Boundary terms in a cluster bound for the periodic Anderson model on the cross-linked ladder at n = 2

Spin-½ electrons move on an infinite one-dimensional lattice with sites A and B in each cell. Each site i also has a second orbital, labelled i′. Each cell's bonds, with the far end's cell offset in brackets, are of three types:
  α (legs): A–A(1), B–B(1), with t = 1
  β (rungs): A–B, with t = 1
  γ (diagonals): A–B(1), B–A(1), with t = −0.3
Each site has five bonds.

  H = −Σ_bonds t T_ij + Σ_sites [U₂ d_i′ + ε′ n_i′ − v T_ii′],

with T_ij = Σ_σ (c†_iσ c_jσ + h.c.), n_i = n_i↑ + n_i↓ and d_i = n_i↑ n_i↓. Here U₂ = 8, ε′ = −4 and v = 1.5. There are n = 2 electrons per site, or 4 per cell, and e is the ground-state energy per site.

Take the cluster A0 B0 A1, with sites numbered 1 to 3 in that order. Sites are named by position, so B1 is site B of cell 1. Which equalities between the means of equivalent operators raise its lower bound on e most, starting from equal weights?

Bounds are rounded outwards (lower ones down, upper ones up). Gaps and percentages come from the printed numbers.

Averaging a ground state over the lattice's symmetries keeps its energy and gives equivalent terms equal means. All sites are equivalent. So if a cluster operator h has the same total coefficient, for each type of term, as one cell of H − μ Σ (n_i + n_i′), then 2e − 4μ = ⟨h⟩, which is at least the lowest level λ of h over all sectors of particle number and Sᶻ. Each bound has its own best μ, and a cluster's means refer to a mixture of the lowest states of h with the right density. The cluster has the bonds α 13, β 12, γ 23. Equal weights give
  h = −(T_11′ + T_12 + T_22′ + T_33′) − 2 T_13 + 0.6 T_23 + (16/3)(d_1′ + d_2′ + d_3′) − (8/3)(n_1′ + n_2′ + n_3′) − μ[(2/3)(n_1 + n_1′ + n_2 + n_2′ + n_3 + n_3′)],
and e ≥ −7.0264 at μ ≈ 0.00. The largest sector has 400 states. Some of the means that should agree are (uncertified)
  d_1′ 0.035, d_2′ 0.083, d_3′ 0.038;
  n_1′ 0.999, n_2′ 0.956, n_3′ 0.994;
  T_11′ 0.612, T_22′ 1.507, T_33′ 0.681;
  n_1 1.055, n_2 0.957, n_3 1.038.

Upper bounds come from trial states. Uncorrelated sites, filled at random so as to minimize just the on-site terms, have energy about −5.6056. A Hartree–Fock state in a doubled cell (local spins up to 0.43 per orbital, hardly any net spin) gives e ≤ −6.0055. Matrix-product states of bond dimension 16, 40 and 100 give e ≤ −6.1001, −6.1760 and −6.1921. A gap is the distance from a lower bound to −6.1921, relative to the energy −5.6056 + 6.1921 = 0.5865 gained over the uncorrelated sites.

If operators F and G are equivalent in the lattice, a multiple of F − G may be added to h, and the best one forces ⟨F⟩ = ⟨G⟩. We write S_i for the spin at i, X_ij = Σ_σ (c†_iσ c_jσ + h.c.) n_i,−σ, Y_ij = Σ_σ (c†_iσ c_jσ + h.c.)(n_i,−σ − n_j,−σ)² and S_ij = ½ c†_i σ c_j + h.c. (σ being the Pauli matrices). For the five types of operator whose means disagree most, among simple ones on up to three orbitals, imposing just the most violated relation gives
  Y_22′ − Y_11′, with mean 1.009: e ≥ −6.8568;
  n_1 T_22′ − n_2 T_11′, with mean 0.957: e ≥ −6.9258;
  n_1′ T_22′ − n_2′ T_11′, with mean 0.916: e ≥ −6.9128;
  T_22′ − T_11′, with mean 0.895: e ≥ −6.8973;
  n_3 T_22′ − n_2 T_33′, with mean 0.874: e ≥ −6.9620.
Each step below makes such trials and keeps the best, reoptimizing all coefficients. An arrow is a translation, and ~ another symmetry.
step | F | G | their sites | ⟨F⟩, ⟨G⟩ before | both after | lower bound | its rise as a share of the starting gap
1 | Y_22′ | Y_11′ | B0 ~ A0 | 1.408, 0.399 | 0.746 | −6.8568 | 20%
2 | S_1·S_1′ | S_2·S_2′ | A0 ~ B0 | −0.198, −0.461 | −0.202 | −6.8197 | 4.4%
3 | n_1 T_22′ | n_2 T_11′ | A0 B0 ~ B0 A0 | 0.954, 0.761 | 0.887 | −6.8128 | 0.8%
4 | T_2′3 | T_23′ | B0 A1 ~ B0 A1 | −0.137, −0.318 | −0.196 | −6.8107 | 0.3%
5 | n_3 n_3′ | n_2 n_2′ | A1 ~ B0 | 0.960, 0.881 | 0.915 | −6.8085 | 0.3%
6 | n_1 T_1′2 | n_2 T_12′ | A0 B0 ~ B0 A0 | 0.038, −0.090 | −0.042 | −6.8060 | 0.3%
7 | Y_33′ | Y_11′ | A1 → A0 | 0.752, 0.657 | 0.700 | −6.8031 | 0.3%
8 | X_32 | X_23 | A1 B0 ~ B0 A1 | −0.230, −0.286 | −0.233 | −6.8014 | 0.2%
9 | n_3′ S_1·S_1′ | n_1′ S_3·S_3′ | A1 A0 ~ A0 A1 | −0.220, −0.254 | −0.237 | −6.7989 | 0.3%
10 | S_2′·S_12 | S_1′·S_12 | B0 A0 ~ A0 B0 | −0.092, −0.124 | −0.106 | −6.7982 | 0.1%
11 | S_1′·S_2 | S_1·S_2′ | A0 B0 ~ A0 B0 | 0.030, −0.003 | 0.003 | −6.7966 | 0.2%
12 | d_2 T_11′ | d_1 T_22′ | B0 A0 ~ A0 B0 | 0.251, 0.208 | 0.217 | −6.7954 | 0.1%

Steps 1, 2, 3, 4, 5, 6, 7, 8, 9, 10, 11 and 12 bring in operators that h did not contain. Rounded to three decimals, the final certificate, at μ = −0.905, adds to h
  0.106(Y_22′ − Y_11′) + 0.895(S_1·S_1′ − S_2·S_2′) + 0.133(n_1 T_22′ − n_2 T_11′) + 0.106(T_2′3 − T_23′) + 0.255(n_3 n_3′ − n_2 n_2′) + 0.093(n_1 T_1′2 − n_2 T_12′) + 0.083(Y_33′ − Y_11′) + 0.087(X_32 − X_23) + 0.291(n_3′ S_1·S_1′ − n_1′ S_3·S_3′) + 0.177(S_2′·S_12 − S_1′·S_12) + 0.221(S_1′·S_2 − S_1·S_2′) + 0.117(d_2 T_11′ − d_1 T_22′).
With 0, 1, 2, … electrons the lowest levels are about 0.00, −2.80, −5.49, −7.90, −9.74, −9.971, −9.971, −9.971, −8.13, −5.08, −1.64, 2.73, 7.24. The proved minimum gives e ≥ [−9.9711 − 0.905 × 4]/2 ≥ −6.7956. A separate certificate, not shown, has less rounded coefficients, and its own minimum over all particle numbers gives −6.7954.

Optimizing the weights of H's terms imposes 8 relations and gives −6.8089. Whole families (on any orbitals, primed or not), with P_ij = c†_i↑ c†_i↓ c_j↓ c_j↑ + h.c. and R_kij = c†_k↑ c†_k↓ (c_i↓ c_j↑ + c_j↓ c_i↑) + h.c., add to that:
family | more relations | lower bound | share of that gap closed
+ n_k S_i·S_j | 18 | −6.7975 | 1.8%
+ X_ij | 16 | −6.7986 | 1.7%
+ S_k·S_ij | 18 | −6.8008 | 1.3%
+ S_i·S_j | 5 | −6.8017 | 1.2%
+ d_k S_i·S_j | 18 | −6.8034 | 0.9%
+ n_k T_ij | 18 | −6.8044 | 0.7%
+ d_k T_ij | 18 | −6.8050 | 0.6%
+ R_kij | 18 | −6.8057 | 0.5%
+ n_i d_j | 16 | −6.8058 | 0.5%
+ T_ij | 3 | −6.8059 | 0.5%
+ n_k n_i n_j | 6 | −6.8061 | 0.5%
+ n_i n_j | 5 | −6.8063 | 0.4%
+ P_ij | 5 | −6.8063 | 0.4%
+ Y_ij | 5 | −6.8066 | 0.4%
+ d_i | 2 | −6.8085 | 0.1%
+ d_i d_j | 5 | −6.8085 | 0.1%
+ the families on up to two orbitals together | 62 | −6.7921 | 2.7%
The first eight families' largest mismatches at the optimized weights are n_2 S_1·S_1′ −0.229 against n_1 S_2·S_2′ −0.480; X_32′ −0.153 against X_23′ −0.258; S_2′·S_1′2 0.232 against S_1′·S_12′ 0.146; S_1·S_1′ −0.226 against S_2·S_2′ −0.478; d_2 S_1·S_1′ −0.024 against d_1 S_2·S_2′ −0.106; n_1′ T_13′ 0.167 against n_3′ T_1′3 0.106; d_1 T_22′ 0.218 against d_2 T_11′ 0.132; R_133′ 0.028 against R_311′ 0.005.
The last row took 5 s from a warm start, and the twelve chosen relations reach 99% of its gain over their starting point.

The gap 0.6000 of the best bound splits among the terms of H by the difference of their uncertified means:
term | coefficient per site | mean in the bound | in the best trial state | part of the gap
d_i′ | 8 | 0.0523 | 0.0798 | 0.220
n_i′ | −4 | 0.9738 | 0.9898 | −0.064
T_ii′ | −1.5 | 0.9535 | 1.2484 | −0.442
T_ij on α bonds | −1 | 1.3666 | 0.6632 | 0.703
T_ij on β bonds | −0.5 | 0.6578 | 0.6064 | 0.026
T_ij on γ bonds | 0.3 | −0.6324 | −0.1083 | 0.157

Result: −6.7921 ≤ e ≤ −6.1921, a gap of 102%. The lower bound comes from adding the families on up to two orbitals together, by a separate certificate that is not shown. The best mean-field energy found, −6.0055, is too high by 0.1866 to 0.7866.